Density-matrix bounds for FCS⁻ as F–C–S bends, (8e, 7o)

The model geometry is Cs, with these bond lengths in Å: C–F 1.40; C–S 1.68. Angle: S–C–F 110°. From there the angle F–C–S is set to θ = 90°, 105°, 120°, 135°, 150°, 165° and 180°. At each point H is the Coulomb Hamiltonian of 8 electrons in the 7 natural orbitals of a ¹A′ CASSCF/cc-pVDZ solution, with 12 inner orbitals (10 a′, 2 a″) kept full. This finite model is defined by its integrals in double precision, and its lower bounds say nothing about the continuum.

Orbitals at 105° (Cs labels; main atomic weights):
1 (a′): σ(C–F, C–S); C 2s 55%, F 2p 30%
2 (a′): σ(C–F); F 2p 41%, C 2p 32%
3 (a′): σ(C–S); C 2p 54%, S 3p 43%
4 (a″): π(C–S); S 3p 73%, C 2p 25%
5 (a″): π*(C–S); C 2p 71%, S 3p 25%
6 (a′): σ*(C–S); S 3p 38%, C 2p 34%
7 (a′): σ*(C–F); C 2p 55%, F 2p 19%

E(θ) is H's lowest singlet eigenvalue, in millihartree (mEh) from −534.775 hartree. The correlation energy will mean its depth below the restricted Hartree–Fock solution of H that is reached from Φ, the closed-shell determinant of these orbitals with most weight in that state. How do the lower bounds hold up along this path, and do MP2 or coupled cluster fall below them?

Energy bounds are rounded outwards (lower ones down, upper ones up), and MP2, CCSD and CCSD(T) energies towards E. The bounds' gaps, and the percentages that follow, come from the printed numbers.

⟨H⟩ is linear in the one- and two-electron density matrices (the moments), so its minimum under conditions that every state obeys is a lower bound, here certified in interval arithmetic. The minimizing moments are called the optimum. With annihilators a, occupations n = a†a and their total N, ⟨B†B⟩ ≥ 0 for any linear combination B of monomials aa (D), a†a† (Q) or a†a (G). For aaa (T1) or a†aa (T2), the three-electron terms cancel in ⟨B†B + BB†⟩ ≥ 0. The moments are spin-invariant, and obey the sum rules ⟨X(N − 8)⟩ = ⟨XS_z⟩ = 0 for X = 1 or a†a.

Full CI gives the trial state Ψ (¹A′), which is numerically exact, so the gaps below are the lower bounds' own slack.
θ | natural occupations | weight of Φ | correlation energy | E ≤
90° | 1.98 1.97 1.97 1.95 0.07 0.03 0.03 | 0.94 | 81.1 | −50.480
105° | 1.98 1.97 1.97 1.95 0.07 0.03 0.03 | 0.94 | 79.1 | −81.099
120° | 1.98 1.97 1.96 1.96 0.07 0.03 0.02 | 0.94 | 78.9 | −76.113
135° | 1.98 1.97 1.96 1.95 0.08 0.04 0.02 | 0.93 | 80.4 | −48.835
150° | 1.97 1.97 1.96 1.93 0.09 0.04 0.02 | 0.92 | 83.0 | −5.820
165° | 1.97 1.97 1.96 1.90 0.13 0.05 0.02 | 0.90 | 84.6 | 45.976
180° | 1.98 1.97 1.95 1.90 0.12 0.06 0.02 | 0.90 | 79.6 | 78.321

Lower bounds, with each gap as a share of the correlation energy:
θ | DQ | DQG | DQG+T1 | DQG+T1+T2
90° | −272 (273%) | −58.81 (10%) | −53.73 (4.0%) | −50.820 (0.42%)
105° | −292 (267%) | −89.29 (10%) | −84.30 (4.0%) | −81.419 (0.40%)
120° | −286 (266%) | −84.53 (11%) | −79.46 (4.2%) | −76.441 (0.42%)
135° | −263 (266%) | −57.73 (11%) | −52.51 (4.6%) | −49.194 (0.45%)
150° | −228 (268%) | −15.50 (12%) | −10.00 (5.0%) | −6.244 (0.51%)
165° | −182 (269%) | 35.06 (13%) | 41.06 (5.8%) | 45.451 (0.62%)
180° | −124 (254%) | 67.29 (14%) | 72.20 (7.7%) | 77.841 (0.60%)
mean seconds | 0.09 | 0.2 | 0.3 | 2.3

Next is the DQG optimum, uncertified. An eigenvalue is the least value of a condition's mean square over B with coefficients of norm 1 (– if above −10⁻⁵).
θ | DQG gap | largest difference from Ψ's occupations | T1 eigenvalue | T2 eigenvalue | gap closed by T1
90° | 8.33 | 0.018 | −0.0061 | −0.0096 | 61%
105° | 8.191 | 0.018 | −0.0058 | −0.0087 | 61%
120° | 8.417 | 0.019 | −0.0057 | −0.0081 | 60%
135° | 8.895 | 0.021 | −0.0061 | −0.0084 | 59%
150° | 9.68 | 0.026 | −0.0074 | −0.010 | 57%
165° | 10.916 | 0.031 | −0.0093 | −0.013 | 55%
180° | 11.031 | 0.040 | −0.010 | −0.023 | 45%

At 105°, Ψ has the leading weights |2222000⟩ 0.940, |2211110⟩ 0.014, |2220200⟩ 0.013 (digits are occupations of that point's natural orbitals, in order). The DQG optimum violates T2, for example on orbitals 1 [σ(C–F, C–S)], 4 [π(C–S)], 5 [π*(C–S)] and 7 [σ*(C–F)]. Take B₁ = a†₁↓a₇↑a₄↓ and B₂ = a†₇↓a₇↑a₅↓ (braces are anticommutators).
rounded mean of | Ψ | DQG
{B₁†, B₁} = (1−n₁↓)n₄↓n₇↑ + n₁↓(1−n₄↓)(1−n₇↑) = n₁↓ − n₁↓n₄↓ − n₁↓n₇↑ + n₄↓n₇↑ | 0.0256 | 0.0306
{B₂†, B₂} = n₅↓n₇↑(1−n₇↓) + (1−n₅↓)(1−n₇↑)n₇↓ | 0.0016 | 0.0000
{B₁†, B₂} = [n₇↑ + (1−n₇↑)]a†₄↓a†₇↓a₅↓a₁↓ = a†₄↓a†₇↓a₅↓a₁↓ | 0.0039 | 0.0066
In the last column B₂ has a mean square of about zero, which by Cauchy–Schwarz leaves no room for such a cross term. For B = B₁ − 3B₂, ⟨B†B + BB†⟩ = 0.0306 + 9×0.0000 − 6×0.0066 = −0.0090, against 0.0166 in Ψ. Alone, this 2×2 block gives E ≥ −89.21, closing 1.0% of the gap.

That optimum also violates T1, for example on orbitals 1 [σ(C–F, C–S)], 2 [σ(C–F)], 3 [σ(C–S)] and 7 [σ*(C–F)]. Take B₁ = a₇↓a₃↑a₁↑ and B₂ = a₇↓a₃↑a₂↑.
rounded mean of | Ψ | DQG
{B₁†, B₁} = n₁↑n₃↑n₇↓ + (1−n₁↑)(1−n₃↑)(1−n₇↓) = 1 − n₁↑ − n₃↑ − n₇↓ + n₁↑n₃↑ + n₁↑n₇↓ + n₃↑n₇↓ | 0.0087 | 0.0056
{B₂†, B₂} = n₂↑n₃↑n₇↓ + (1−n₂↑)(1−n₃↑)(1−n₇↓) | 0.0037 | 0.0011
{B₁†, B₂} = [n₃↑n₇↓ − (1−n₃↑)(1−n₇↓)]a†₁↑a₂↑ = −(1 − n₃↑ − n₇↓)a†₁↑a₂↑ | −0.0043 | −0.0039
In the last column the cross term's size exceeds the Cauchy–Schwarz limit √(0.0056×0.0011) = 0.0025. For B = B₁ + 2B₂, ⟨B†B + BB†⟩ = 0.0056 + 4×0.0011 − 4×0.0039 = −0.0056, against 0.0063 in Ψ. Alone, this 2×2 block gives E ≥ −89.25, closing 0.5% of the gap.

At 180°, where the DQG gap is largest in mEh, Ψ has the leading weights |2222000⟩ 0.903, |2220200⟩ 0.040, |2202020⟩ 0.013. The DQG optimum violates T1, for example on orbitals 2 [σ(C–F, C–S)] and 5, 7 [σ*(C–F, C–S)]. For B = a₇↑a₅↑a₂↑, {B†, B} = n₂↑n₅↑n₇↑ + (1−n₂↑)(1−n₅↑)(1−n₇↑) = 1 − n₂↑ − n₅↑ − n₇↑ + n₂↑n₅↑ + n₂↑n₇↑ + n₅↑n₇↑ has the mean 0.001 in Ψ, but −0.003 in that optimum. Alone, this inequality gives E ≥ 67.56, closing 2.4% of the gap.

That optimum also violates T2, for example on orbitals 2 [σ(C–F, C–S)], 4 [C 2pπ] and 7 [σ*(C–F, C–S)]. Take B₁ = a†₂↓a₇↑a₄↑ and B₂ = a†₄↓a₇↑a₂↑.
rounded mean of | Ψ | DQG
{B₁†, B₁} = (1−n₂↓)n₄↑n₇↑ + n₂↓(1−n₄↑)(1−n₇↑) = n₂↓ − n₂↓n₄↑ − n₂↓n₇↑ + n₄↑n₇↑ | 0.0509 | 0.0701
{B₂†, B₂} = n₂↑(1−n₄↓)n₇↑ + (1−n₂↑)n₄↓(1−n₇↑) | 0.0097 | 0.0012
{B₁†, B₂} = −[n₇↑ + (1−n₇↑)]a†₄↑a†₄↓a₂↓a₂↑ = −a†₄↑a†₄↓a₂↓a₂↑ | −0.0136 | −0.0166
In the last column the cross term's size exceeds the Cauchy–Schwarz limit √(0.0701×0.0012) = 0.0092. For B = B₁ + 3B₂, ⟨B†B + BB†⟩ = 0.0701 + 9×0.0012 − 6×0.0166 = −0.0187, against 0.0566 in Ψ. Alone, this 2×2 block gives E ≥ 67.36, closing 0.6% of the gap.

MP2, CCSD (iterated from the CISD amplitudes) and CCSD(T) are floating-point values for the same H, on the restricted Hartree–Fock solution that Φ relaxes to.
θ | HOMO–LUMO gap (hartree) | MP2 | CCSD | CCSD(T)
90° | 0.54 | −30.3 | −48.50 | −50.00
105° | 0.55 | −61.1 | −79.33 | −80.66
120° | 0.52 | −55.5 | −74.47 | −75.70
135° | 0.49 | −26.8 | −47.26 | −48.43
150° | 0.45 | 18.5 | −4.28 | −5.41
165° | 0.41 | 72.8 | 47.53 | 46.44
180° | 0.41 | 105.4 | 81.4 | 79.79
All the values shown lie above the upper bounds, and so above E.

One point's lower bound and another's upper bound enclose E(180°) − E(105°), which the trial energies put at 159.42.
conditions | at least | at most | width over that
DQG | 67.29 − (−81.099) = 148.389 | 78.321 − (−89.29) = 167.611 | 12%
DQG+T1 | 72.20 − (−81.099) = 153.299 | 78.321 − (−84.30) = 162.621 | 5.8%
DQG+T1+T2 | 77.841 − (−81.099) = 158.94 | 78.321 − (−81.419) = 159.74 | 0.50%
DQG+T1 proves that 105° is the lowest of these points in this orbital space, whereas DQG cannot rule out 120°.